Four polarized electrons on a sphere around a monopole

Four polarized electrons move on a continuous sphere of radius R = 0.5 bohr, pierced evenly by eight flux quanta (all Landau levels, no Zeeman term). In units of R and ħ²/mR², and with kinetic momenta π, H = Σ½πᵢ² + ΣV over six pairs, with V = 0.5/r along the chord r. E is the lowest level with L = 3.

Bounds are rounded outwards (lower ones down, upper ones up). Gaps come from the printed numbers.

Shells l = 4, 5, 6, 7, … have energies 2, 7, 13, 20, … This symmetry first occurs in the configuration (4)⁴, and has 1, 6, 10, 7, 8, 23, 5, … multiplets at kinetic energies 8, 13, 18, 19, 23, 24, 26, … So r ≤ 2 gives E ≥ 8 + 6 × 0.25 = 9.5.

In Legendre polynomials 1/r = ΣPₖ and r = 4/3 − (4/5)P₁ − (4/21)P₂ − (4/45)P₃ − (4/77)P₄ − … By exchange symmetry and angular momentum J, that state and the first of some other symmetries have these numbers of pairs.
pair | J | ⟨1/r⟩ = ⟨P₀⟩ + ⟨P₁⟩ + … | ⟨r⟩ | L = 3 | L = 5 | L = 0 | L = 7
(4)², antisymmetric | 1 | 1 − 19/25 + 119/275 − 49/275 + 7/143 + … = 228/425 | 3024/1615 | 5/6 | 8/15 | 11/15 | 1/10
(4)², antisymmetric | 3 | 1 − 14/25 + 334/3025 + 191/3025 − 73/1573 + … ≈ 0.57654 | 1.7568 | 47/33 | 322/165 | 1372/495 | 628/495
(4)², antisymmetric | 5 | 1 − 1/5 − 133/605 + 49/605 + 581/20449 + … ≈ 0.67882 | 1.5269 | 13/6 | 47/39 | 5/9 | 529/234
(4)², antisymmetric | 7 | 1 + 8/25 − 392/3025 − 392/3025 − 784/20449 + … ≈ 1.0171 | 1.1157 | 52/33 | 991/429 | 64/33 | 339/143
For L = 3, first order is 8 + 0.5 × (0.4471 + 0.8211 + 1.4708 + 1.6027), so E ≤ 10.171. Bazley's V ≥ Π(ΠV⁻¹Π)⁻¹Π, with Π projecting on this configuration, puts 1/⟨r⟩ for ⟨1/r⟩, giving 8 + 0.5 × (0.4451 + 0.8107 + 1.4190 + 1.4123) ≈ 10.044. The untouched levels start at 13, so E ≥ 10.043.

Projecting V + c on all products under a kinetic cut leaves the others above cut − 6c. For example 1/(V + 3.9) ≈ 0.229 − 0.0208P₁ − 0.0170P₂ − 0.0143P₃ − … Against Rayleigh–Ritz there, relative to the Coulomb shift 2.17:
cut | multiplets | c | lower | upper | gap | time
18 | 7 | 1.3 | 10.148 | 10.169 | 0.97% | 80 ms
23 | 24 | 2.1 | 10.1577 | 10.1658 | 0.37% | 0.26 s
26 | 55 | 2.6 | 10.1604 | 10.1653 | 0.23% | 0.65 s
34 | 120 | 3.9 | 10.1624 | 10.1650 | 0.12% | 13 s (with set-up for all rows)
At the last cut c = 0 would give 10.1552. Altogether 10.1624 ≤ E ≤ 10.1650. In the trial state's main configurations, the projected (and trial) state has weight 0.999 (0.999) in (4)⁴, and its pairs average P₁ ≈ −0.230 (−0.230), P₂ ≈ −0.029 (−0.030) and P₃ ≈ −0.016 (−0.016).

The same method encloses those other symmetries' lowest levels.
symmetry | first in | first order | lowest level | against E
L = 5 | (4)⁴ | 8 + 0.5 × (0.2861 + 1.1251 + 0.8181 + 2.3495) ≈ 10.289 | [10.2710, 10.2767] | 0.1060 to 0.1143 above
L = 0 | (4)⁴ | 8 + 0.5 × (0.3934 + 1.5980 + 0.3771 + 1.9726) ≈ 10.171 | [10.15754, 10.16232] | 0.00008 to 0.00746 below
L = 7 | (4)⁴ | 8 + 0.5 × (0.0536 + 0.7314 + 1.5346 + 2.4112) ≈ 10.365 | [10.3469, 10.3516] | 0.1819 to 0.1892 above